The vorticity at which a superconducting ring nucleates in a non-uniform field

The linearized Ginzburg–Landau operator H = (−i∇ − A)² acts on the continuum ring 1/3 < r < 1, with ψ = 0 at r = 1/3 and ∂ψ/∂r = −½ψ at r = 1. The field is B = 4r², in the hole too, plus a line of 2/3 flux quanta at the centre, so A_φ = (2/3)/r + r³. Which angular factor e^(imφ) has the lowest level E, and what is E?

Bounds are rounded outwards (lower ones down, upper ones up). Gaps come from the printed numbers.

The enclosed flux is Φ = 2/3 + r⁴ quanta, and sector m has the potential (m − Φ)²/r². Since 55/81 ≤ Φ ≤ 5/3, any m < 0 or m > 2 has a higher potential everywhere than the nearer of those two, and can't be lowest. Put r = 1/3 + (2/3)x and call the radial function f(x). For f > 0 obeying the boundary conditions, a sector's lowest level lies within the range of Hf/f (Barta). When its numerator and denominator are expanded in x^j(1 − x)^(n − j), with n the larger degree, Hf/f is a weighted mean of the ratios of their coefficients. Numerical solutions suggest separating the sectors at 6.2.

m = 1: Hf = [−(6561 + 26244x + 26244x²)f″ − (13122 + 26244x)f′ + (2704 − 1664x − 4736x² − 5120x³ + 1024x⁴ + 7168x⁵ + 7168x⁶ + 4096x⁷ + 1024x⁸)f]/(2916 + 11664x + 11664x²), with f′(1) = −(1/3)f(1).
  f = x(8 − 8x + 8x² − 9x³ + 5x⁴ − x⁵), f′ = 8 − 16x + 24x² − 36x³ + 25x⁴ − 6x⁵,
  Hf/f = (31652 − 15297x + 189533x² + 245699x³ − 593672x⁴ + 246144x⁵ + 8064x⁶ + 672x⁷ − 5376x⁸ − 1280x⁹ + 1024x¹¹ + 256x¹² − 256x¹³)/(5832 + 17496x + 5832x² − 6561x³ + 729x⁴ − 12393x⁵ + 11664x⁶ − 2916x⁷).
The ratios are 31652/5832 ≈ 5.43, 396179/93312 ≈ 4.25, 2474825/670680 ≈ 3.69, 10373432/2880279 ≈ 3.60, 31553473/8274879 ≈ 3.81, 70396605/16827507 ≈ 4.18, 114834402/24940548 ≈ 4.60, 136422144/27283554 ≈ 5.00, 117250686/22028922 ≈ 5.32, 71893413/12965994 ≈ 5.54, 30596373/5409180 ≈ 5.66, 8578872/1515591 ≈ 5.66, 1426653/255879 ≈ 5.58, 107163/19683 ≈ 5.44, all below 6.2.

m = 0: Hf = [−(6561 + 26244x + 26244x²)f″ − (13122 + 26244x)f′ + (12100 + 3520x + 10816x² + 15616x³ + 11392x⁴ + 7168x⁵ + 7168x⁶ + 4096x⁷ + 1024x⁸)f]/(2916 + 11664x + 11664x²).
  f = x(9 − 9x + 4x² − x³), f′ = 9 − 18x + 12x² − 4x³,
  Hf/f = (105957 + 39744x − 115826x² + 116271x³ + 432x⁴ + 3408x⁵ + 7488x⁶ − 2592x⁷ − 1536x⁸ − 256x¹¹)/(6561 + 19683x + 2916x² − 15309x³ + 8748x⁴ − 2916x⁵).
The ratios are 105957/6561 ≈ 16.15, 1205271/91854 ≈ 13.12, 6109249/560601 ≈ 10.90, 18345222/1979235 ≈ 9.27, 36495954/4518342 ≈ 8.08, 50831010/7039224 ≈ 7.22, 50921730/7667622 ≈ 6.64, 36958032/5856786 ≈ 6.31, 19180233/3080025 ≈ 6.23, 6816879/1062882 ≈ 6.41, 1496637/216513 ≈ 6.91, 153090/19683 ≈ 7.78, all above 6.2.

m = 2: Hf = [−(6561 + 26244x + 26244x²)f″ − (13122 + 26244x)f′ + (45796 − 6848x − 20288x² − 25856x³ − 9344x⁴ + 7168x⁵ + 7168x⁶ + 4096x⁷ + 1024x⁸)f]/(2916 + 11664x + 11664x²).
  f = x(7 − 7x + 13x² − 26x³ + 32x⁴ − 25x⁵ + 11x⁶ − 2x⁷), f′ = 7 − 14x + 39x² − 104x³ + 160x⁴ − 150x⁵ + 77x⁶ − 16x⁷,
  Hf/f = (88115 − 72717x + 1392248x² − 2188061x³ − 439861x⁴ + 5081109x⁵ − 5209856x⁶ + 1593372x⁷ + 11616x⁸ + 39424x⁹ − 47040x¹⁰ + 11392x¹¹ − 2560x¹² + 2560x¹³ + 1536x¹⁴ − 1024x¹⁵)/(10206 + 30618x + 18954x² − 2916x³ − 29160x⁴ − 1458x⁵ + 56862x⁶ − 84564x⁷ + 52488x⁸ − 11664x⁹).
The ratios are 88115/10206 ≈ 8.63, 1249008/183708 ≈ 6.80, 9626285/1519236 ≈ 6.34, 49386241/7673454 ≈ 6.44, 175706738/26490402 ≈ 6.63, 445833168/66203406 ≈ 6.73, 830928920/123727338 ≈ 6.72, 1168161363/176122026 ≈ 6.63, 1263391263/192597426 ≈ 6.56, 1060899984/161843832 ≈ 6.56, 688352877/103652136 ≈ 6.64, 337601439/49666770 ≈ 6.80, 119957436/17226270 ≈ 6.96, 28763424/4080942 ≈ 7.05, 4104270/590490 ≈ 6.95, 260253/39366 ≈ 6.61, all above 6.2.

So the ground state has m = 1. Polynomials fitted to flatten Hf/f about the numerical energies, checked exactly, for it and for m = 2, which lies about 1.53 higher:
degree | E ≥ | E ≤ | m = 2 level ≥ | ≤ | E's gap/splitting | seconds
3 | 2 | 15 | 2 | 30 | 8.5 | 0.007
4 | 3.5 | 10.0 | 2 | 18 | 4.2 | 0.01
6 | 4.87 | 5.68 | 5.6 | 8.2 | 0.53 | 0.02
8 | 5.203 | 5.285 | 6.62 | 6.94 | 0.054 | 0.02
11 | 5.2410 | 5.2433 | 6.765 | 6.777 | 0.0015 | 0.03
15 | 5.242114 | 5.242132 | 6.77064 | 6.77076 | 1.2e-5 | 0.05
20 | 5.242122908 | 5.242122941 | 6.77070003 | 6.77070032 | 2.2e-8 | 0.08

The candidate sectors' lowest levels are about 7.143 (m = 0), 5.242 (m = 1) and 6.771 (m = 2).

The lowest sector as B is scaled, with the flux line fixed:
factor | m | lower | upper
0.3 | 1 | 5.2113 | 5.2114
0.55 | 1 | 5.1804 | 5.1805
0.85 | 1 | 5.2048 | 5.2049
1 | 1 | 5.2421 | 5.2422
1.1 | 1 | 5.2761 | 5.2762
So E is lower at factor 0.55 than at 0.3, although the field is stronger.